Temple's bound with a proved gap for a 3×3 torus in the Hubbard model

The nine sites have one orbital each, and the 18 bonds are 1–2–3, 4–5–6, 7–8–9, 1–3, 1–4, 1–7, 2–5, 2–8, 3–6, 3–9, 4–6, 4–7, 5–8, 6–9 and 7–9. The Hamiltonian is H = −t Σ hᵢⱼ + U Σ nᵢ↑nᵢ↓, where hᵢⱼ = Σσ (c†ᵢσ cⱼσ + h.c.) hops along a bond. Here t = 1 and U = 1, so energies are in units of t.

With eight electrons and total spin 0, this finite lattice model has 5,292 multiplets, with energies E₀ ≤ E₁ ≤ …. We bound E₀ from both sides, using only products of the Hamiltonian with vectors.

Bounds are rounded outwards: lower ones (including Temple's ρ) down, and upper ones (the mean energies) up, after a tiny safety margin that can shift even round values. Differences and percentages come from the printed numbers.

Temple's inequality says that a state with mean energy m and variance σ² gives E₀ ≥ m − σ²/(ρ − m), provided that m < ρ ≤ E₁. It follows from ⟨(H − E₀)(H − ρ)⟩ ≥ 0. A Ritz value for E₁ is an upper bound, so it can't serve as ρ. But the repulsion is positive, so no level Eⱼ falls as U grows, and at U = 0 all are known. The one-electron levels are −4, −1 (four times) and 2 (four times). Listing their occupations from the lowest up, the free singlets begin:

level | occupations | energy
E₀–E₉ | 22112, 22121, 22211, … | −14.000
E₁₀–E₉₃ | 221111, 2211101, 22111001, … | −11.000

The free E₁ gives ρ = −14.001, but at U = 1 the best trial state has m = −12.475135, which is above it. So start from E₁₀ ≥ −11.001 and raise U in steps, with the start and the steps planned from the numerical low spectrum up to the final U. Eⱼ ≥ x means that at most j levels lie below x, so finding i of them in a window under x leaves at most j − i below the window, there and at all larger U. Residuals verify each value to 10⁻⁴ (0.03 s in all, without the planning).

U | known | eigenvalues found below that | conclusion
1 | E₁₀ ≥ −11.001 | −11.9931, −12.2122, −12.2122, −12.2122, −12.2122, −12.3533, −12.3533, −12.3533, −12.3533 | E₁ ≥ −12.354

So ρ = −12.354 is valid at U = 1. The trial states are Lanczos vectors grown from the best combination of the 10 lowest free singlets, which has Σ⟨nᵢ↑nᵢ↓⟩ = 1.667, and so m ≈ −14.000 + 1×1.667. The tridiagonal matrix begins with −12.33, −6.11, −4.18, −2.17, 1.18 on its diagonal and 0.86, 2.76, 3.79, 4.30 beside it. Lehmann's bound is Temple's for the vector of the same Krylov space that makes it highest. Widths are shares of the 0.142 that m gains in all.

Lanczos steps | m ≥ E₀ | σ² | ρ − m | Temple | width | Lehmann | width
0 | −12.333 | 0.741 | −0.021 | no bound | – | no bound | –
1 | −12.450 | 0.137 | 0.096 | −13.88 | 1007% | −13.70 | 880%
2 | −12.4694 | 0.0387 | 0.1154 | −12.81 | 240% | −12.73 | 184%
3 | −12.474 | 0.0104 | 0.120 | −12.561 | 61% | −12.538 | 45%
4 | −12.475 | 0.00149 | 0.121 | −12.488 | 9.2% | −12.486 | 7.7%
6 | −12.475135 | 0.000014 | 0.121135 | −12.47526 | 0.088% | −12.47525 | 0.081%

Taking E₀ ≈ −12.475135, after two steps the upper bound is off by 0.0057 and Temple's by 0.33. The inequality allows the admixed states to sit at ρ, 0.121 above E₀, while their typical excitation energy σ²/(m − E₀) is 0.0387/0.0057 ≈ 6.8. Temple's last bound is −12.47526, and Lehmann's best gives −12.47525 ≤ E₀ ≤ −12.475135. This singlet is nondegenerate, with the next at least 0.121135 higher.